Three quarks of masses 3/2, 2 and 15 with a Coulomb strength of 0.6

In the 3D continuum (ħ = 1), with no exchange symmetry imposed, H = p₁²/3 + p₂²/4 + p₃²/30 + Σ (rᵢⱼ − 0.6/rᵢⱼ). Bound the lowest energy E at zero total momentum.

Final and intermediate bounds are rounded outwards (lower ones down, upper ones up), with their coefficients rounded in the safe direction. Gaps come from the printed numbers.

1. Sharing the kinetic energy. Each of these momenta is conjugate to its pair's separation, and is squared using p₁ + p₂ + p₃ = 0:
k₁₂ = 0.56p₁ − 0.44p₂, k₁₂² = 0.56p₁² + 0.44p₂² − 0.2464p₃²
k₁₃ = 0.8p₁ − p₃/5, k₁₃² = 0.8p₁² − 0.16p₂² + p₃²/5
k₂₃ = 0.7p₂ − 0.3p₃, k₂₃² = −0.21p₁² + 0.7p₂² + 0.3p₃²
The kinetic energy is at least 0.321k₁₂² + 0.247k₁₃² + 0.21k₂₃², term by term:
p₁²: 0.56·0.321 + 0.8·0.247 − 0.21·0.21 ≤ 1/3
p₂²: 0.44·0.321 − 0.16·0.247 + 0.7·0.21 ≤ 1/4
p₃²: −0.2464·0.321 + 0.2·0.247 + 0.3·0.21 ≤ 1/30

2. The pairs. H is at least the sum of three pair Hamiltonians, each its ak² plus its potential. If φu > 0 and Q = r(h − ε)(φu)/φ ≥ 0, then h ≥ ε, by Barta's inequality. The polynomial u is the series solution of Q = 0, cut off and rounded down.
As 0.321 ≥ 1/3.12, pair 12 is at least h/3.12, with h = −∇² − 1.872/r + 3.12r.
ε = 2.25, φ = exp(−3.2r): Q = −ru″ − (2 − 6.4r)u′ + (4.528 − 12.49r + 3.12r²)u.
Then u = 1 + 2.264r + 2.041r² + 0.8507r³ gives Q ≥ 0.004992r + 0.000688r² + 1.7569r³ − 4.2574r⁴ + 2.6541r⁵ ≥ 0, as 4.2574² ≤ 4·1.7569·2.6541.
As 0.247 ≥ 1/4.05, pair 13 is at least h/4.05, with h = −∇² − 2.43/r + 4.05r.
ε = 1.88, φ = exp(−3.1r): Q = −ru″ − (2 − 6.2r)u′ + (3.77 − 11.49r + 4.05r²)u.
Then u = 1 + 1.885r + 1.217r² gives Q ≥ 0.00145r + 2.0702r² − 6.3491r³ + 4.9288r⁴ ≥ 0, as 6.3491² ≤ 4·2.0702·4.9288.
As 0.21 ≥ 1/4.77, pair 23 is at least h/4.77, with h = −∇² − 2.862/r + 4.77r.
ε = 1.48, φ = exp(−3.4r): Q = −ru″ − (2 − 6.8r)u′ + (3.938 − 13.04r + 4.77r²)u.
Then u = 1 + 1.96r + 1.33r² gives Q ≥ 0.018 + 0.02648r + 2.537r² − 7.994r³ + 6.344r⁴ ≥ 0, as 7.994² ≤ 4·2.537·6.344.
So E ≥ 2.25/3.12 + 1.88/4.05 + 1.48/4.77 ≥ 1.495.

3. A Gaussian. Take ψ = exp(−(r₁₂² + 3r₁₃² + 4r₂₃²)/2), and read its coefficients as conductances, with Laplacian
L = [4, −1, −3; −1, 5, −4; −3, −4, 7].
With node 3 grounded, its inverse is [5, 1; 1, 4]/19.
The resistances Rᵢⱼ are 7 (12), 5 (13) and 4 (23), over 19. Each component of rᵢⱼ has the variance Rᵢⱼ/2, so ⟨r⟩ = 2√(R/π) and ⟨1/r⟩ = 2/√(πR), while ⟨pᵢ²⟩ = 3Lᵢᵢ/2. The kinetic energy is (3/4)(4/(3/2) + 5/2 + 7/15) = 4.225, Σ⟨1/r⟩ = 2√(19/π)·(1/√7 + 1/√5 + 1/√4) ≥ 6.5178, and Σ⟨r⟩ = 2(√7 + √5 + √4)/√(19π) ≤ 1.7815.

4. The upper bound. Stretching that state by t gives ⟨H⟩ ≤ 4.225/t² + 1.7815t − 3.9106/t. At t = 1.26, E ≤ 1.803.

Result: 1.495 ≤ E ≤ 1.803. The gap is 11.6% of the trial state's kinetic energy, 4.225/1.26² ≈ 2.66. Exact pair levels, which guided each ε, would give 1.600, and a basis of Gaussians gives 1.666 (both uncertified).

Second case. With no exchange symmetry imposed, H = p₁²/3 + p₂²/4 + p₃²/30 + Σ (rᵢⱼ − 1/rᵢⱼ).

1. Sharing the kinetic energy.
k₁₂ = 0.57p₁ − 0.43p₂, k₁₂² = 0.57p₁² + 0.43p₂² − 0.2451p₃²
k₁₃ = 0.8p₁ − p₃/5, k₁₃² = 0.8p₁² − 0.16p₂² + p₃²/5
k₂₃ = 0.72p₂ − 0.28p₃, k₂₃² = −0.2016p₁² + 0.72p₂² + 0.28p₃²
The kinetic energy is at least 0.312k₁₂² + 0.248k₁₃² + 0.215k₂₃², term by term:
p₁²: 0.57·0.312 + 0.8·0.248 − 0.2016·0.215 ≤ 1/3
p₂²: 0.43·0.312 − 0.16·0.248 + 0.72·0.215 ≤ 1/4
p₃²: −0.2451·0.312 + 0.2·0.248 + 0.28·0.215 ≤ 1/30

2. The pairs.
As 0.312 ≥ 1/3.21, pair 12 is at least h/3.21, with h = −∇² − 3.21/r + 3.21r.
ε = −0.22, φ = exp(−3.2r): Q = −ru″ − (2 − 6.4r)u′ + (3.19 − 10.02r + 3.21r²)u.
Then u = 1 + 1.59r + 0.871r² gives Q ≥ 0.01 + 0.0021r + 1.205r² − 3.624r³ + 2.795r⁴ ≥ 0, as 3.624² ≤ 4·1.205·2.795.
As 0.248 ≥ 1/4.04, pair 13 is at least h/4.04, with h = −∇² − 4.04/r + 4.04r.
ε = −1.58, φ = exp(−3.7r): Q = −ru″ − (2 − 7.4r)u′ + (3.36 − 12.11r + 4.04r²)u.
Then u = 1 + 1.68r + 0.994r² gives Q ≥ 0.0028r + 1.746r² − 5.251r³ + 4.015r⁴ ≥ 0, as 5.251² ≤ 4·1.746·4.015.
As 0.215 ≥ 1/4.66, pair 23 is at least h/4.66, with h = −∇² − 4.66/r + 4.66r.
ε = −2.85, φ = exp(−4r): Q = −ru″ − (2 − 8r)u′ + (3.34 − 13.15r + 4.66r²)u.
Then u = 1 + 1.67r + 0.964r² gives Q ≥ 0.0038r + 1.343r² − 4.895r³ + 4.492r⁴ ≥ 0, as 4.895² ≤ 4·1.343·4.492.
So E ≥ −0.22/3.21 − 1.58/4.04 − 2.85/4.66 ≥ −1.072.

3. A Gaussian. As in the last case.

4. The upper bound. Stretching that state by t gives ⟨H⟩ ≤ 4.225/t² + 1.7815t − 6.5178/t. At t = 1, E ≤ −0.511.

Result: −1.072 ≤ E ≤ −0.511. The gap is 13.3% of the trial state's kinetic energy, 4.225/1² ≈ 4.23. Exact pair levels would give −0.996, and a basis of Gaussians gives −0.843 (both uncertified).